The zero-point energy of springs on an infinite decorated chain of three sites per cell

Each site has a position x and a momentum p = −i∂/∂x. H is the sum of h over all shifts of the site numbers by multiples of 3. Enclose the ground-state energy per cell, e₀, for
  (a) 2h = p₁² + p₂² + p₃² + 3x₁² + 3x₂² + 3x₃² + 2(x₁ − x₂)² + 2(x₁ − x₃)² + 2(x₂ − x₃)² + 2(x₂ − x₄)² + 2(x₃ − x₆)²
  (b) 2h = p₁² + p₂² + p₃² + 3x₁² + x₂² + x₃² + (x₁ − x₂)² + (x₁ − x₃)² + (x₂ − x₃)² + 2(x₂ − x₄)² + (x₃ − x₆)²

Bounds are rounded outwards (lower ones down, upper ones up), and the rounded matrix W has its diagonal lowered where the proof needs it. Percentages come from the rounded numbers as printed.

(a) The potential is xᵀKx/2, with K = {K₁₁ = 9, K₁₂ = −2, K₁₃ = −2, K₂₂ = 9, K₂₃ = −2, K₂₄ = −2, K₃₃ = 11, K₃₆ = −2}, symmetric and periodic, with traces taken per cell. Dropping the springs gives e₀ ≥ 3√3/2 ≥ 2.5980, and a product of Gaussians gives e₀ ≤ ½Σ√Kᵢᵢ = 3 + √11/2 ≤ 4.6584. The exact answer is ½ tr √K, so let W be a rounded, symmetric √K. With A = ∇ + Wx and R = K − W², 2H = A†·A + ΣWᵢᵢ + xᵀRx. If R is diagonally dominant then R ⪰ 0, and ½ tr W is a lower bound. The energy of the state exp(−xᵀWx/2) exceeds that by ¼ tr(RW⁻¹), which is at most (tr R)/(4w) if W ⪰ w > 0.

Take W = {W₁₁ = 2.6, W₁₂ = −0.4, W₁₃ = −0.3, W₂₂ = 2.6, W₂₃ = −0.3, W₂₄ = −0.3, W₃₃ = 2.9, W₃₆ = −0.3}.
Then R = {R₁₁ = 1.9, R₁₂ = −0.01, R₁₃ = −0.47, R₁₄ = −0.12, R₁₆ = −0.09, R₂₂ = 1.9, R₂₃ = −0.47, R₂₄ = −0.44, R₂₅ = −0.12, R₂₆ = −0.18, R₃₃ = 2.23, R₃₄ = −0.18, R₃₅ = −0.09, R₃₆ = −0.26, R₃₉ = −0.09}, whose diagonal dominates by 0.47, 0.47, 0.05. So e₀ ≥ 4.05. Gershgorin's discs give w = 1.6, and e₀ ≤ 4.05 + 6.03/(4·1.6) = 639/128 ≤ 4.9922, which does not improve on the earlier upper bound.

Take W = {W₁₁ = 2.86, W₁₂ = −0.36, W₁₃ = −0.34, W₁₄ = −0.02, W₁₆ = −0.02, W₂₂ = 2.86, W₂₃ = −0.34, W₂₄ = −0.34, W₂₅ = −0.02, W₂₆ = −0.04, W₃₃ = 3.18, W₃₄ = −0.04, W₃₅ = −0.02, W₃₆ = −0.32, W₃₉ = −0.02}.
Then R = {R₁₁ = 0.4568, R₁₂ = −0.0716, R₁₃ = −0.1028, R₁₄ = −0.0284, R₁₅ = −0.028, R₁₆ = −0.01, R₁₇ = −0.0012, R₁₈ = −0.0004, R₁₉ = −0.0136, R₁,₁₂ = −0.0004, R₂₂ = 0.4568, R₂₃ = −0.1028, R₂₄ = −0.0968, R₂₅ = −0.0284, R₂₆ = 0.0028, R₂₇ = −0.0152, R₂₈ = −0.0012, R₂₉ = −0.0272, R₂,₁₂ = −0.0008, R₃₃ = 0.4468, R₃₄ = 0.0028, R₃₅ = −0.01, R₃₆ = −0.0184, R₃₇ = −0.0272, R₃₈ = −0.0136, R₃₉ = 0.0232, R₃,₁₀ = −0.0008, R₃,₁₁ = −0.0004, R₃,₁₂ = −0.0128, R₃,₁₅ = −0.0004}, whose diagonal dominates by 0.028, 0.028, 0.022. So e₀ ≥ 4.45. Gershgorin's discs give w = 1.7, and e₀ ≤ 4.45 + 1.3604/(4·1.7) ≤ 4.6501.

Hence 4.45 ≤ e₀ ≤ 4.6501, a gap of 9.8% of the upper bound on what the springs add (4.6501 − 2.598 = 2.0521). Numerically (uncertified) e₀ ≈ 4.5598, so the lower bound has 55% of the slack.

(b) Now K = {K₁₁ = 7, K₁₂ = −1, K₁₃ = −1, K₂₂ = 5, K₂₃ = −1, K₂₄ = −2, K₃₃ = 5, K₃₆ = −1}. Without springs, e₀ ≥ 1 + √3/2 ≥ 1.8660, and a product of Gaussians gives e₀ ≤ ½Σ√Kᵢᵢ = √5 + √7/2 ≤ 3.5590.

Take W = {W₁₁ = 2.4, W₁₂ = −0.2, W₁₃ = −0.2, W₂₂ = 1.9, W₂₃ = −0.2, W₂₄ = −0.4, W₃₃ = 1.8, W₃₆ = −0.2}.
Then R = {R₁₁ = 1, R₁₂ = −0.18, R₁₃ = −0.2, R₁₄ = −0.08, R₁₆ = −0.04, R₂₂ = 1.15, R₂₃ = −0.3, R₂₄ = −0.28, R₂₅ = −0.08, R₂₆ = −0.12, R₃₃ = 1.6, R₃₄ = −0.12, R₃₅ = −0.04, R₃₆ = −0.28, R₃₉ = −0.04}, whose diagonal dominates by 0.02, 0.07, 0.14. So e₀ ≥ 3.05. Gershgorin's discs give w = 1, and e₀ ≤ 3.05 + 3.75/(4·1) = 3.9875, which does not improve on the earlier upper bound.

Take W = {W₁₁ = 2.45, W₁₂ = −0.25, W₁₃ = −0.25, W₂₂ = 2.05, W₂₃ = −0.25, W₂₄ = −0.45, W₂₅ = −0.05, W₂₆ = −0.05, W₃₃ = 2.05, W₃₄ = −0.05, W₃₆ = −0.25}.
Then R = {R₁₁ = 0.6675, R₁₂ = 0.04, R₁₃ = 0.0275, R₁₄ = −0.125, R₁₅ = −0.0125, R₁₆ = −0.075, R₂₂ = 0.4625, R₂₃ = −0.075, R₂₄ = −0.0125, R₂₅ = 0.08, R₂₆ = 0.0175, R₂₇ = −0.025, R₂₈ = −0.0025, R₂₉ = −0.015, R₃₃ = 0.5425, R₃₄ = 0.05, R₃₅ = −0.0875, R₃₇ = −0.0125, R₃₉ = −0.0625}, whose diagonal dominates by 0.1625, 0.0125, 0.0575. So e₀ ≥ 3.275. Gershgorin's discs give w = 0.95, and e₀ ≤ 3.275 + 1.6725/(4·0.95) = 5647/1520 ≤ 3.7152, which does not improve on the earlier upper bound.

Hence 3.275 ≤ e₀ ≤ 3.5590, a gap of 17% of the upper bound on what the springs add (3.559 − 1.866 = 1.693). Numerically e₀ ≈ 3.4718, so the lower bound has 69% of the slack.